Heat-bath dynamics of the paths of a 3-state Markov chain

A doubly infinite sequence of the letters a, b, c is a stationary Markov chain, whose transition matrix is [[2,2,2], [3,1,2], [2,2,2]]/6. At rate 1 each site is redrawn given all the others. Bound the generator's gap Δ in equilibrium.

All bounds are rounded outwards (lower ones down, upper ones up). The percentage width comes from the printed bounds, as does the percentage after “at least”, which is rounded down.

Minus the generator is H = Σhᵢ, with projectors hᵢ = 1 − (conditional average over site i). In each context, with a dot for that site, the odds of a:b:c are
2:3:2 in a·a c·a
2:1:2 in a·b c·b
1:1:1 in a·c c·c
6:3:4 in b·a
6:1:4 in b·b
3:1:2 in b·c

Path coupling gives Δ ≥ κ if a one-site difference between two copies always heals faster, by κ, than it spreads. The difference heals at rate 1, and spreads at the total variation by which it shifts a neighbour's law. When the site beyond is a, b, c, that is:
difference | left | right | worst total
a/b | 8/35, 20/143, 8/35 | 18/91, 8/55, 1/6 | 194/455
a/c | 2/21, 5/78, 2/21 | 0, 0, 0 | 2/21
b/c | 2/15, 5/66, 2/15 | 18/91, 8/55, 1/6 | 452/1365
So κ = 1 − 194/455 = 261/455.

On 2 free sites (in parentheses) between fixed ones, the slowest blocks of H are
a(aa,ab,ac,ba,bb,bc,ca,cb,cc)a (and 1 more with this spectrum): [[1950,−585,−390,−585,0,0,−390,0,0], [−390,1599,−390,0,−273,0,0,−546,0], [−390,−585,1885,0,0,−455,0,0,−455], [−390,0,0,1515,−315,−420,−390,0,0], [0,−546,0,−630,2142,−420,0,−546,0], [0,0,−455,−630,−315,1855,0,0,−455], [−390,0,0,−585,0,0,1950,−585,−390], [0,−546,0,0,−273,0,−390,1599,−390], [0,0,−455,0,0,−455,−390,−585,1885]]/1365, characteristic polynomial x(x − 1)²(x − 2)⁴(9555x² − 19110x + 9143), eigenvalues 0, 0.792, 1 (×2), 1.21, 2 (×4)

A short certificate, checked exactly, is M = {h₁,h₂} + ΣᵢΣ_P aᵢ(P) Pᵢ ≥ 0, where h = ΣP, with one projector P for each context:
context | a₁, a₂ | 1 − Σa
a·a, a·c, c·c | 0.2, 0.18 | 0.62
a·b | 0.25, 0.13 | 0.62
b·a | 0.13, 0.25 | 0.62
b·b, b·c | 0.15, 0.23 | 0.62
c·a | 0.18, 0.2 | 0.62
c·b | 0.27, 0.11 | 0.62
The anticommutators have total weight 1 at distance 1, as in H², and farther terms commute and have products ≥ 0. So the translates of M add up to at most H² − 0.62H, and Δ ≥ 0.62.

The transfer matrix on a, b, c is [[2,2,2], [3,1,2], [2,2,2]]/6. From (6x + 1)x(x − 1) = 0 its top eigenvalue is 1, with left vector (8, 6, 7) and right (1, 1, 1). So P(aa) = 8/63, P(ab) = 8/63, P(ac) = 8/63, P(ba) = 1/7, P(bb) = 1/21, P(bc) = 2/21, P(ca) = 1/9, P(cb) = 1/9, P(cc) = 1/9.

Upper bounds. A test function Σₓe^(ikx)uₓ gives Δ ≤ f/S, its Dirichlet form over its variance, per site. Below, [w] is 1 where the string w occurs and 0 elsewhere. For u = [b] at k = π, f sums probability × rate × |change|² over one direction of each move that contributes: a(b→a)a 4/63 × 2/7 × 1; a(b→a)b 4/189 × 2/5 × 1; a(b→a)c 8/189 × 1/3 × 1; a(c→b)a 8/189 × 3/7 × 1; a(c→b)b 8/189 × 1/5 × 1; a(c→b)c 8/189 × 1/3 × 1; b(b→a)a 1/42 × 6/13 × 1; b(b→a)b 1/126 × 6/11 × 1; b(b→a)c 1/63 × 1/2 × 1; b(c→b)a 2/63 × 3/13 × 1; b(c→b)b 2/63 × 1/11 × 1; b(c→b)c 2/63 × 1/6 × 1; c(b→a)a 1/18 × 2/7 × 1; c(b→a)b 1/54 × 2/5 × 1; c(b→a)c 1/27 × 1/3 × 1; c(c→b)a 1/27 × 3/7 × 1; c(c→b)b 1/27 × 1/5 × 1; c(c→b)c 1/27 × 1/3 × 1. S is the Fourier sum of the covariances at all distances. The best few distinct bounds from each length of string, with k the best multiple of π/2 or π/3 for each u:
u | mean | covariance at distance 0, 1, … | k | S | f | Δ ≤
[a] | 8/21 | 104/441, −8/441, 4/1323 | π | 88/315 | 0.2283 | 0.818
[b] | 2/7 | 10/49, −5/147, 5/882 | π | 2/7 | 0.19144 | 0.671
[a] − [b] | 2/21 | 290/441, −46/441, 23/1323 | π | 286/315 | 0.619 | 0.682
[b] − [c] | −1/21 | 272/441, −22/441, 11/1323 | π | 232/315 | 0.5957 | 0.809
[ab] | 8/63 | 440/3969, −64/3969, 20/3969 | π | 88/567 | 0.168 | 1.09
[ba] | 1/7 | 6/49, −1/49, 1/294 | π | 6/35 | 0.179 | 1.05
[aba] | 4/63 | 236/3969, −16/3969, 26/3969 | π | 232/2835 | 0.11213 | 1.38
[bab] | 1/21 | 20/441, −1/441, 5/882 | π | 4/63 | 0.0900 | 1.42
Optimizing u on 2, 3, 4, 5 sites (6, 18, 54, 162 parameters, 0.2 s) gives Δ ≤ 0.65683, 0.656259, 0.656258, 0.656258 at k = π.

Lower bounds. Let εₘ be the least nonzero level of m consecutive terms with the worst fixed boundary. Terms more than 1 apart commute, so their products are ≥ 0, and ‖h‖ ≤ 1. Squaring the block and adding its translates, as Knabe did, then gives Δ ≥ (mεₘ − 1)/(m − 1). Gosset and Mozgunov's weights j(m + 1 − j) on the terms give (25/21)(ε₄ − 1/5) at m = 4. More flexibly, a semidefinite program makes Σᵢⱼhᵢhⱼ/(m − |i − j|) − γΣhᵢ/m + Y⊗1 − 1⊗Y ≥ 0 on the block, where Y acts on the excited states of m − 1 terms, within each class of strings that they connect. Over all translates Y cancels and only distant products are missing, so H² ≥ γH and Δ ≥ γ.
m | largest matrix | εₘ ≥ | that boundary | Knabe | Gosset–Mozgunov | unknowns in Y | γ | seconds
2 | 9 | 0.7923 | a…a | 0.5846 | 0.5846 | 27 | 0.6466 | 0.05
3 | 27 | 0.7357 | a…a | 0.603 | 0.605 | 324 | 0.65569 | 0.1
4 | 81 | 0.7086 | a…a | 0.611 | 0.605 | 3159 | 0.656254 | 9
5 | 243 | 0.6934 | a…a | 0.616 | 0.602 | – | not run | 0.4

What mattered at m = 3. Each version of that inequality is limited by a worst block state (uncertified), whose products at distance 0, 1, … add up to about the best γ, in units of its energy. With Y = 0 it has 24, 50, 26% of its energy on successive terms (averaged over degenerate states), whereas Y forces equal shares.
version | % of its energy in the leading contexts | products by distance | γ
Y = 0 | a·a: 23, c·a: 22, b·a: 12, a·c: 10, the rest: 33 | 1.000, −0.396, 0.001 | 0.604
no products beyond distance 1 | a·a: 17, c·a: 16, a·c: 13, c·c: 13, the rest: 41 | 1.000, −0.352 | 0.6480
full | a·a: 18, c·a: 16, a·c: 14, c·c: 13, the rest: 39 | 1.000, −0.345, 0.001 | 0.65569

So 0.656254 ≤ Δ ≤ 0.656258, a width of under 0.001% of the upper bound. The level ε₅ exceeds Δ by at least 5.6%.